The vertical doublet–quartet gap of BeAl, by partitioning

BeAl has a bond of 2.43 Å, with z pointing from Be to Al. Ĥ is the Coulomb Hamiltonian of 5 electrons (12 more are frozen) in 8 orbitals: 5σ² 6σ² 2π¹ of Hartree–Fock (ROHF) in cc-pVTZ, and the 5 virtual combinations closest to the ANO-RCC-MB space. Its rounded integrals define a finite-basis problem, not the continuum one. Energies are in mEh, with totals counted from E(ROHF) = −256.447 Eh. The spin-averaged Fock levels are 5σ −451 (62% on Al), 6σ −277 (54% on Al), 2π −85/23, 7σ 24 (64% on Be), 3π 126/135 and 8σ 308 (51% on Be). Percentages are uncertified weights of orbitals on atoms and, below, of vectors in excitations i → a of the ROHF determinant (only the largest are listed). The active orbitals are then relaxed to minimize the mean energy of the two states below (CASSCF), and keep their names.

Bound G = E(quartet) − E(doublet) between the lowest states of each spin in these orbitals (labels in C₂v), from growing sets of perturbatively selected configurations. Bounds are rounded outwards. Widths are taken from the printed bounds; other table entries, intermediate steps and diagnostics use unrounded values.

As an exception, the bounds on G come from the printed bounds on the two energies. The Ritz bound U is rounded up.

Each set starts from the heaviest configuration in its spin's lowest state, as found by an untimed diagonalization. The kept configurations give a Ritz bound U, with residual r. Replacing Ĥ's block among the others by anything smaller gives a lower bound, as a small Schur complement. Two choices are a flat floor q, and a scaled diagonal U + κ(D − U), with D each configuration's mean energy. The best q and κ are found from that whole block, and proved by Cholesky factorizations. For small r, the scaled bound is usually about U − e₂/κ, where e₂ = Σr²/(D − U) is the second-order correction.

The doublet (252 ²B₁ states) starts from ROHF's occupations. Left outside is a state that is 76% 6σ → 7σ, too low for a useful κ. With a residual norm of 193.95 and q = 0, the flat bound is 1.29 − √(1.29² + 193.95²) ≈ −192.7.
kept | ms | U | ‖r‖ | q | flat bound | e₂ | κ | scaled bound | state that limits κ
1 | 14 | 2.6 | 194 | 0 | −192.7 | – | – | – | 76% 6σ → 7σ
4 | 23 | −22.0 | 175 | 4 | −188.8 | 53.9 | 0.12 | −168.9 | 76% 6σ → 7σ
14 | 22 | −37.9 | 148 | 9 | −182.0 | 37.5 | 0.21 | −144.9 | 70% 6σ → 7σ
28 | 23 | −59.6 | 99.2 | 71 | −121.7 | 12.4 | 0.43 | −88.1 | 62% 2π → 3π
59 | 24 | −69.8 | 51.5 | 94 | −90.1 | 2.72 | 0.54 | −75.4 | 65% 2π → 3π
117 | 40 | −71.9 | 26.7 | 264 | −74.3 | 0.677 | 0.66 | −73.1 | 27% 6σ² → 2π 3π
With 59 kept, the scaled bound is 2.7 under the uncertified −72.656, and the flat one 17. Plain U − e₂ is no bound: with 28 kept it gives −72.0, above that −72.656.

The quartet (126 ⁴B₁ states) starts from 6σ → 7σ. Its largest second-order terms are 11.6 (5σ 2π → 7σ 3π), 9.15 (5σ 6σ² → 2π 7σ 3π) and 7.31 (5σ → 8σ). With a residual norm of 171.94 and q = 63, the flat bound is 43.08 − √(19.92² + 171.94²) ≈ −130.1.
kept | ms | U | ‖r‖ | q | flat bound | e₂ | κ | scaled bound | state that limits κ
1 | 9 | 23.2 | 172 | 63 | −130.1 | 71.4 | 0.21 | −108.0 | 47% 6σ 2π → 7σ 3π
3 | 9 | 9.4 | 153 | 98 | −106.9 | 47.0 | 0.41 | −72.9 | 73% 6σ 2π → 7σ 3π
10 | 10 | −10.2 | 115 | 98 | −85.0 | 23.6 | 0.46 | −54.3 | 71% 6σ 2π → 7σ 3π
17 | 8 | −19.9 | 95.1 | 103 | −74.3 | 14.0 | 0.51 | −46.0 | 73% 6σ 2π → 7σ 3π
32 | 8 | −30.1 | 51.8 | 120 | −49.0 | 4.09 | 0.59 | −37.4 | 73% 6σ 2π → 7σ 3π
58 | 8 | −33.4 | 27.3 | 361 | −35.5 | 0.813 | 0.73 | −34.6 | 32% 6σ² → 3π²
With 32 kept, the scaled bound is 3.2 under the uncertified −34.235, and the flat one 15. Plain U − e₂ is no bound: with 10 kept it gives −33.8, above that −34.235. Ignoring the signs outside the kept 32, as Gershgorin's discs do, would cut κ from 0.59 to 0.13.

Factorizations show that no other symmetry of either spin in this space falls below its bound. Row by row, with the better lower bound, G lies in [−110.6, 215.9], [−50.9, 178.3], [−16.4, 134.7], [13.6, 68.2], [32.4, 45.3] and [37.3, 39.7]. The last is [1.014, 1.081] eV, with a width of 6.2% of the uncertified |G| = 38.42 mEh. In this space the doublet is lower, as row 4 is the first to show.

Varying Be–Al, with new orbitals and about 45% kept:
Be–Al | doublet | energy | quartet | energy | G
2.10 Å | ²B₁, 82% ROHF's occupations | [−60.3, −58.7] | ⁴A₂, 88% 6σ → 2π | [−32.3, −30.2] | [26.4, 30.1]
2.43 Å | ²B₁, 83% ROHF's occupations | [−73.1, −71.9] | ⁴B₁, 89% 6σ → 7σ | [−34.6, −33.4] | [37.3, 39.7]
2.80 Å | ²B₁, 84% ROHF's occupations | [−71.8, −70.2] | ⁴B₁, 83% 6σ → 7σ | [−18.0, −16.0] | [52.2, 55.8]
3.30 Å | ²B₁, 85% ROHF's occupations | [−67.54, −66.66] | ⁴B₁, 68% 6σ → 7σ | [4.4, 9.1] | [71.06, 76.64]
3.90 Å | ²B₁, 86% ROHF's occupations | [−66.02, −65.74] | ⁴B₁, 52% 6σ → 7σ | [24.3, 27.6] | [90.04, 93.62]

So G rises at each step from 2.10 Å to 3.90 Å.